Proving the ground-state spin of a seven-site cluster with 11 bonds as the repulsion varies

The seven sites have one orbital each, and the 11 bonds are 1–2–3–4–5, 1–4, 1–5, 2–4, 2–5, 3–5, 3–6 and 3–7. The Hamiltonian is H = −t Σ hᵢⱼ + U Σ nᵢ↑nᵢ↓, where hᵢⱼ = Σσ (c†ᵢσ cⱼσ + h.c.) hops along a bond. Here t = −1, so energies are in units of |t|.

E(S) is the finite model's lowest energy with five electrons and total spin S. Which spin is lowest at each point of 0 ≤ U ≤ 1.5?

Lower bounds are rounded down, intervals where the spin is proved are rounded inwards, and those that contain a crossing outwards. Percentages come from the printed intervals.

The one-electron levels are −2.089, −1 (twice), −0.719, 0, 1.069 and 3.739, so five free electrons leave an open shell, with three in the two orbitals at −1. Values on a grid prove nothing in between, but each E is a minimum of functions linear in U, and so is concave. It therefore lies above the chord through any two lower bounds, between their points, and below the straight line ⟨H(U)⟩ of any one trial state, whose slope is that state's number of doubly occupied sites. The lower bounds below come from verified Cholesky factorizations (the numbers of multiplets are 490 for S = 1/2 and 224 for S = 3/2; 0.5 s in all), and the lines from the lowest state at each point, rounded upwards.

U | E(1/2) ≥ | line above E(1/2) | E(3/2) ≥ | line above E(3/2) | other spins ≥
0 | −7.1773 | −7.1772 + 1.1263U | −6.8962 | −6.8961 + 0.5368U | −4.8076
0.5 | −6.6502 | −7.1313 + 0.9624U | −6.6433 | −6.8807 + 0.4752U | −4.8076
0.52 | −6.6311 | −7.1263 + 0.9526U | −6.6338 | −6.8795 + 0.4727U | −4.8076
0.8 | −6.4349 | −6.852 + 0.5216U | −6.5062 | −6.8568 + 0.4384U | −4.8076
1.5 | −6.1006 | −6.7542 + 0.4358U | −6.2285 | −6.7634 + 0.3567U | −4.8076

The lines above E(3/2) from U = 0.8 and 1.5 meet at U ≈ 1.1432, at a height of −6.3556. The nearest rival chord, under E(1/2), is at −6.2710 there and clears both ends too, so S = 3/2 on that whole interval. Between U = 0 and 0.5, the chord under E(3/2) minus the line −7.1772 + 1.1263U above E(1/2) goes from 0.2810 to −0.02925, which gives S = 1/2 from 0 up to 0.452. Between U = 0.52 and 0.5, the chord under E(1/2) minus the line −6.8795 + 0.4727U above E(3/2) goes from 0.002596 to −0.00705, which gives S = 3/2 from 0.52 down to 0.5147. The points were chosen one at a time, each near the middle of a long stretch that was still open. Using every interval's chords and the lines from its two ends, they decide this much:

point added | proved | share of the range left open
0 and 1.5 | S = 1/2 on (0, 0.41); S = 3/2 on (1.15, 1.5) | 49%
0.8 | S = 1/2 on (0, 0.43); S = 3/2 on (0.66, 1.5) | 15%
0.5 | S = 1/2 on (0, 0.513); S = 3/2 on (0.53, 1.5) | 1.1%
0.52 | S = 1/2 on (0, 0.514); S = 3/2 on (0.5147, 1.5) | 0.047%

The doublet and the quartet cross somewhere in 0.5140 ≤ U ≤ 0.5147. At U = 0.52 their lines' slopes are 0.9526 and 0.4727, so raising U favours the quartet.